The mixture A₄B₃ in a one-dimensional trap, with contact forces

Four bosons A of mass 2 and three bosons B of mass 3 move in ℝ, each with p²/2m + ½mx² (ħ = ω = 1). A pair at distance r has V = −0.2δ(r) for AA, V = 0.4δ(r) for AB and V = −0.1δ(r) for BB. E is the ground-state energy.

Bounds, including those on the pairs' levels, are rounded outwards (lower ones down, upper ones up). The gap and percentages come from the printed numbers.

The total mass is 8 + 9 = 17. Post's identity makes H − 1/2 a sum of pair terms ½wp² + ½kr² + V, with k = mm′/17 and w = (m + m′)²/(17mm′). For gδ(r) the lowest level is η√(wk), where 2Γ(¾ − η/2)/Γ(¼ − η/2) = −γ and γ = g/(w³k)^¼.
pair | number | k | w | √(wk) | γ | η | level ≥
AA | 6 | 4/17 | 4/17 | 0.2353 | −0.8500 | −0.1744 | −0.0411
AB | 12 | 6/17 | 25/102 | 0.2941 | 1.490 | 1.0020 | 0.2946
BB | 3 | 9/17 | 4/17 | 0.3529 | −0.3470 | 0.2753 | 0.0971
So E ≥ 0.5 − 6 × 0.0411 + 12 × 0.2946 + 3 × 0.0971 = 4.0799.

The internal kinetic energy of A₄ and B₃ can be reshared, since any normalized mix of pᵢ − P/N, pⱼ − P′/N′ and two species' relative momentum is conjugate to r, with P and P′ their total momenta. A share s from N bosons of total mass M gives like pairs w = 4s/M, and n unlike pairs √w = Σ√(s(N − 1)²/Mn) + √((M + M′)²/17MM′n). A gives 0.66 (was 8/17) to AA and 0.34 (was 9/17) to AB; B gives 0.45 (was 8/17) to AB and 0.55 (was 9/17) to BB (20 ms to optimize).
pair | w, rounded down | √(wk) | γ | η | level ≥
AA | 0.66 × 1/2 ≥ 0.33000 | 0.2787 | −0.6595 | 0.0154 | 0.0042
AB | [√(0.34 × 3/32) + √(0.45 × 1/27) + √(17/864)]² ≥ 0.20061 | 0.266089 | 1.73129 | 1.044009 | 0.2777
BB | 0.55 × 4/9 ≥ 0.24444 | 0.3597 | −0.3372 | 0.2825 | 0.1016
Now E ≥ 0.5 + 6 × 0.0042 + 12 × 0.2777 + 3 × 0.1016 = 4.1624.

From above take exp(−½Σar²), with a = 0.4 for AA, 0.13 for AB and 0.7 for BB. A pair has ⟨r²⟩ = (1/2)R and ⟨δ⟩ = 1/√(πR), where R is its resistance in a network of conductances a. Modes within A have stiffness 4 × 0.4 + 3 × 0.13 = 1.99 and within B have stiffness 4 × 0.13 + 3 × 0.7 = 2.62. Energies are rounded up.
pair | R | (1/4)a(1/m + 1/m′) | (1/4)kR | ⟨V⟩ | all such pairs
AA | 2/1.99 ≈ 1.005 | 0.1000 | 0.0592 | −0.1125 | 0.2802
AB | (3/4)/1.99 + (2/3)/2.62 + 1/1.560 ≈ 1.272 | 0.0271 | 0.1123 | 0.2001 | 4.0740
BB | 2/2.62 ≈ 0.7634 | 0.1167 | 0.1011 | −0.0645 | 0.4599
With the centre of mass, E ≤ 5.3141.

So 4.1624 ≤ E ≤ 5.3141. The gap 1.1517 is 35% of the trial state's Σ|⟨V⟩| = 3.27, and resharing closed 7% of Post's. Gaussians of the unrounded widths overshoot the reshared levels by totals of 0.1475 for AA, 0.8894 for AB and 0.0452 for BB, leaving 0.0696 for the trial state's extra kinetic energy and rounding. Repulsion wins, as E is above the free 3.5.

Changing only AB gives:
V for AB | A's share to AB | Post | reshared | upper
−0.4δ(r) | 0.65 | −3.044 | −2.621 | −1.263
0.2δ(r) | 0.26 | 3.434 | 3.579 | 4.039
0.8δ(r) | 0.43 | 4.733 | 4.767 | 7.458